The electric field gradient at N8 in pterin from energy bounds alone

Pterin, C₆H₅N₅O, has the SMILES Nc1nc2nccnc2c(=O)[nH]1, whose order numbers its heavy atoms. It is held planar, with these (y, z) in Å: N1 (−0.97, −3.06), C2 (−0.46, −1.80), N3 (−1.27, −0.78), C4 (−0.70, 0.47), N5 (−1.55, 1.52), C6 (−1.00, 2.73), C7 (0.39, 2.94), N8 (1.24, 1.92), C9 (0.70, 0.69), C10 (1.62, −0.47), O11 (2.84, −0.46), N12 (0.92, −1.69), H on N1 (−1.98, −3.14), H on N1 (−0.40, −3.89). The other hydrogens lie on the outer bisectors, with C–H = 1.09 Å and N–H = 1.01 Å. Ĥ is the Coulomb Hamiltonian of 6 of its 14 valence π electrons (78 electrons in all are frozen) in 8 orbitals: π₅² π₆² π₇² of Hartree–Fock (RHF) in 6-31G, and the 5 virtual π combinations closest to the STO-3G space. Its rounded integrals define a finite-basis problem, not the continuum one. Energies are in mEh, with totals counted from E(RHF) = −576.974 Eh. The Fock levels are π₅ −443 (42% on N12), π₆ −423 (27% on C6), π₇ −329 (23% on N3), π₈ 123 (24% on N8), π₉ 152 (28% on C4), π₁₀ 239 (25% on C10), π₁₁ 299 and π₁₂ 433 (19% each on C4 and C9). Percentages are uncertified weights of orbitals on atoms and, below, of vectors in excitations i → a of the RHF determinant (only the largest are listed).

ψ is the lowest of 1176 ¹A′ states (in Cs), and A is the electric field gradient at N8, Σq(3x² − r²)/r⁵ over all other charges q, about that nucleus (in a.u.). Operators are projected on these states. Enclose ⟨A⟩ in ψ from the concavity of the lowest energy of Ĥ + λA, using a sharp floor under the second level and these trial states, found anew at each λ in fixed orbitals: configuration interaction truncated by excitation rank. Bounds are rounded outwards. Widths are taken from the printed bounds; other table entries, intermediate steps and diagnostics use unrounded values.

As exceptions, the worked example's bounds on ⟨A⟩, its δ, each λ* and ratios quoted in the text come from the printed numbers. The Ritz bound U is rounded up, and Temple's L down.

Shell by shell, RHF gives 1.4629 (nuclei and frozen electrons) − 2×0.0289 (π₅) − 2×0.1529 (π₆) − 2×0.0117 (π₇) ≈ 1.076. A's spectrum lies between A₋ = −2.47 and A₊ = 1.55. With ψ as a trial state, the lowest ¹A′ level of Ĥ + λ(A − 1.08) obeys E₀(λ) ≤ E₀(0) + λ(⟨A⟩ − 1.08). So ⟨A⟩ is enclosed by a Ritz bound U ≥ E₀(0) and Temple's L = E − σ²/(β − E) ≤ E₀(±λ), where E and σ are a trial state's mean energy and spread. β is the second level (at λ = 0, 77% π₇ → π₈) rounded down, and is proved by an untimed Cholesky factorization after lifting the lowest state. λ is in mEh per a.u.

CISDT (466 functions) has U = −36.74. At λ = 50, L = −43.043 − 37.561²/(170 + 43.043) ≈ −49.67, so ⟨A⟩ ≥ 1.08 + (−49.67 + 36.74)/50 ≈ 0.82. At λ = −50, L = −38.837 − 36.022²/(234 + 38.837) ≈ −43.60, so ⟨A⟩ ≤ 1.08 + (−36.74 + 43.60)/50 ≈ 1.22.
λ | E | σ | β | L | ⟨A⟩
−200 | −70.55 | 34.8 | 206 | −74.95 | ≤ 1.28
−100 | −46.29 | 35.3 | 229 | −50.83 | ≤ 1.23
−50 | −38.84 | 36.0 | 234 | −43.60 | ≤ 1.22
−20 | −36.78 | 36.5 | 228 | −41.82 | ≤ 1.34
−10 | −36.61 | 36.7 | 224 | −41.78 | ≤ 1.59
0 | −36.75 | 36.9 | 218 | −42.09 | –
10 | −37.21 | 37.0 | 211 | −42.74 | ≥ 0.48
20 | −38.04 | 37.2 | 202 | −43.81 | ≥ 0.72
50 | −43.04 | 37.6 | 170 | −49.67 | ≥ 0.82
100 | −62.20 | 37.8 | 101 | −70.95 | ≥ 0.73
200 | −158.15 | 40.7 | −78 | −178.83 | ≥ 0.36

Summed over excited states, the uncertified curvature −E₀″(0) is χ = 2×0.276²/359 (31% π₆ → π₈) + 2×0.356²/364 (27% π₅ → π₈) + 2×0.239²/365 (42% π₇ → π₁₀) + 2×0.247²/451 (58% π₅ → π₁₀) + … ≈ 0.00330. If the uncertainty δ = U − L(0) = 5.35 and χ stayed constant, ±λ would give a width of 2δ/λ + χλ, which is least, 0.38, at λ* = √(10.70/0.00330) ≈ 57. Of the actual 0.40, rounding aside, about 50% comes from the errors of L, 42% from curvature and the rest from the error of U.

For each trial space, trying round λ in a range set by λ*, the excitation gap and A's spread, and with the width in units of 0.0264, the distance from RHF's 1.0758 to the uncertified true 1.0494:
trial | dimension | ms each | δ | λ* | best λ tried | lower | upper | width
RHF | 1 | <0.1 | 150 | 300 | 100, −200 | A₋ | A₊ | 150
CISD | 136 | 0.9 | 8.4 | 71 | 50, −100 | 0.71 | 1.27 | 21
CISDT | 466 | 8 | 5.3 | 57 | ±50 | 0.82 | 1.22 | 15
CISDTQ | 901 | 56 | 0.098 | 7.7 | ±10 | 1.022 | 1.075 | 2.0
CISDTQ5 | 1126 | 120 | 0.036 | 4.7 | ±5 | 1.033 | 1.065 | 1.2

From CISDT to CISDTQ5, δ shrinks 150-fold and the width 12-fold. The RHF value, 1.0758, is first excluded by CISDTQ, and CISDTQ5 proves that correlation in this space lowers ⟨A⟩ by 0.010 to 0.043 a.u. ⟨A⟩ is positive, as CISD is the first to prove. Of the uncertified shift, −0.0264, changes of occupation (chiefly π₅ −0.017, π₆ −0.037, π₇ −0.038, π₈ +0.035 and π₉ +0.023) supply −0.0310. The other 0.0046 is off-diagonal, A_pq times the density matrix, with its largest terms from π₆–π₈ (2×0.353×(−0.0191) ≈ −0.013), π₈–π₁₁ (2×0.354×0.00694 ≈ 0.0049) and π₈–π₉ (2×0.329×0.00538 ≈ 0.0035).